Ground-state bootstrap of a soft mode with three components

On the whole of ℝ³, with ħ = 1, H = ½(p_x² + p_y² + p_z²) + V and
  V = −0.5(x² + y² + z²) + 0.5(x² + y² + z²)² − (x²y² + x²z² + y²z²) − (xy + yz + xz).
Bound the ground energy E₀ on both sides.

Bounds, including derived ones, are rounded outwards (lower ones down, upper ones up). Widths and growth factors come from the printed numbers, and keep two significant digits.

Expanded, V = 0.5x⁴ + 0.5y⁴ + 0.5z⁴ − 0.5x² − xy − xz − 0.5y² − yz − 0.5z². The ground state is invariant under (x, y, z) → (−x, −y, −z), (y, z) → (z, y) and (x, y) → (y, x). The partial derivatives of V are
  V_x = 2x³ − x − y − z
  V_y = 2y³ − x − y − z
  V_z = 2z³ − x − y − z
Stationarity, ⟨[H, O]⟩ = 0, gives
  O = xp_x: ⟨p_x²⟩ = 2⟨x⁴⟩ − ⟨x²⟩ − ⟨xy⟩ − ⟨xz⟩
So E₀ = ⟨ε⟩, with ε = 1.5x⁴ + 1.5y⁴ + 1.5z⁴ − x² − 2xy − 2xz − y² − 2yz − z².

Every state has ⟨O†O⟩ ≥ 0, and the ground state also has ⟨O†[H, O]⟩ ≥ 0, as O cannot lower its energy. For O = ∂_x + W, with a polynomial W, these are ⟨P⟩ ≥ 0 and ⟨N⟩ ≥ 0, where
  P = xV_x + W² − W_x, N = ½V_xx − 2WV_x + 0.5|∇W|², and likewise in the other variables.

From below:
  O = ∂_x + 1.2x − 0.5y − 0.5z: P₁ = 2x⁴ + 0.44x² − 2.2xy − 2.2xz + 0.25y² + 0.5yz + 0.25z² − 1.2
  O = ∂_y − 0.5x + 1.2y − 0.5z: P₂ = 2y⁴ + 0.25x² − 2.2xy + 0.5xz + 0.44y² − 2.2yz + 0.25z² − 1.2
  O = ∂_z − 0.5x − 0.5y + 1.2z: P₃ = 2z⁴ + 0.25x² + 0.5xy − 2.2xz + 0.25y² − 2.2yz + 0.44z² − 1.2
  ε − 0.5P₁ − 0.5P₂ − 0.5P₃ = 0.5x⁴ + 0.5y⁴ + 0.5z⁴ − 1.47x² − 0.05xy − 0.05xz − 1.47y² − 0.05yz − 1.47z² + 1.8
This equals −1.74 + Σ vᵀGv, where the positive pivots of G's Gaussian elimination show that it is a sum of squares:
  v = (z², y², x², 1), G = [0.5, 0, 0, −0.761; 0, 0.5, 0, −0.761; 0, 0, 0.5, −0.761; −0.761, −0.761, −0.761, 3.54], pivots ≈ 0.50, 0.50, 0.50, 0.065
  v = (z, y, x), G = [0.052, −0.025, −0.025; −0.025, 0.052, −0.025; −0.025, −0.025, 0.052], pivots ≈ 0.052, 0.040, 0.0057
Hence E₀ ≥ −1.74.

From above:
  O = ∂_x + 1.7x − 0.2y − 0.2z: N₄ = −6.8x⁴ + 0.8x³y + 0.8x³z + 6.4x² + 3xy + 3xz − 0.4y² − 0.8yz − 0.4z² + 0.985
  O = ∂_y − 0.2x + 1.7y − 0.2z: N₅ = 0.8xy³ − 6.8y⁴ + 0.8y³z − 0.4x² + 3xy − 0.8xz + 6.4y² + 3yz − 0.4z² + 0.985
  O = ∂_z − 0.2x − 0.2y + 1.7z: N₆ = 0.8xz³ + 0.8yz³ − 6.8z⁴ − 0.4x² − 0.8xy + 3xz − 0.4y² + 3yz + 6.4z² + 0.985
  −ε − 0.3N₄ − 0.3N₅ − 0.3N₆ = 0.54x⁴ − 0.24x³y − 0.24x³z − 0.24xy³ − 0.24xz³ + 0.54y⁴ − 0.24y³z − 0.24yz³ + 0.54z⁴ − 0.68x² + 0.44xy + 0.44xz − 0.68y² + 0.44yz − 0.68z² − 0.8865
This equals −1.67 + vᵀGv:
  v = (z², yz, y², xz, xy, x², 1), G = [0.54, −0.12, −0.04, −0.12, −0.062, −0.04, −0.34; −0.12, 0.08, −0.12, 0.062, 0.062, −0.062, 0.22; −0.04, −0.12, 0.54, −0.062, −0.12, −0.04, −0.34; −0.12, 0.062, −0.062, 0.08, 0.062, −0.12, 0.22; −0.062, 0.062, −0.12, 0.062, 0.08, −0.12, 0.22; −0.04, −0.062, −0.04, −0.12, −0.12, 0.54, −0.34; −0.34, 0.22, −0.34, 0.22, 0.22, −0.34, 0.7835], pivots ≈ 0.54, 0.053, 0.23, 0.029, 0.019, 0.036, 0.024
Hence E₀ ≤ 1.67.

Give weight 1 to x, y and z and weight 2 to each momentum. Both conditions, for all O up to a total weight, and stationarity, for products of two such O, form a semidefinite program in the moments. Its least and greatest ⟨H⟩ bound E₀, and its duals are checked exactly. The width between the bounds is relative to the zero-point energy, E₀ − min V ≈ 3.70.

constraints | free moments | lower | upper | width | seconds
⟨V⟩ with position moments only | 6 | −3.3751 | none | — | 0.02
weight 2, without ⟨O†[H, O]⟩ ≥ 0 | 6 | −1.62 | none | — | 0.02
weight 2 (13 operators) | 6 | −1.62 | 1.60 | 0.87 | 0.04
weight 3 (32 operators) | 15 | 0.230 | 0.85 | 0.17 | 0.09
weight 4 (71 operators) | 29 | 0.3212 | 0.441 | 0.032 | 0.5
weight 5 (140 operators) | 54 | 0.32753 | 0.358 | 0.0082 | 3
weight 6 (259 operators) | 92 | 0.3277033 | 0.32796 | 6.9×10⁻⁵ | 32

Trial states give E₀ ≤ 0.45 (Hartree product) and E₀ ≤ 0.3277089 (24 oscillator states a variable). The bootstrap's upper bound passes the first at weight 4.

With constraints left out at weight 5, each bound's distance from the opposite end of the best interval, [0.3277033, 0.3277089], grows by the factor in brackets:

restriction | lower | upper
momenta appear in no product | 0.16 (×940) | 1.05 (×24)
no product of two momenta | 0.3231 (×26) | 0.407 (×2.6)
no O above weight 2 mixes variables | 0.297 (×170) | 0.56 (×7.7)
no O above weight 2 mixes three variables | 0.32736 (×2.0) | 0.371 (×1.4)
⟨O†[H, O]⟩ ≥ 0 only to weight 4, stationarity kept | 0.3212 (×36) | 0.45 (×4.0)

The same constraints bound other means. The further columns are uncertified.

mean of | certified at weight 5 | a loose optimum at weight 2, without ⟨O†[H, O]⟩ ≥ 0 | Hartree product state
x² | [0.951, 0.993] | 1.51 | 1.06
xy | [0.714, 0.762] | 1.22 | 0.82
x⁴ | [1.660, 1.757] | 2.27 | 1.90
p_x² | [0.939, 0.998] | 0.60 | 1.10

The covariance of x and y is in [0.714, 0.762], so they are correlated. The variance of x is at least 0.951, so the dipole sum rule makes its polarizability at least 4 × 0.951² ≥ 3.617. The harmonic approximation min V + ½Σω, with min V ≈ −3.375 and ω ≈ 2.45, 3, 3, gives 0.85, which is provably too high.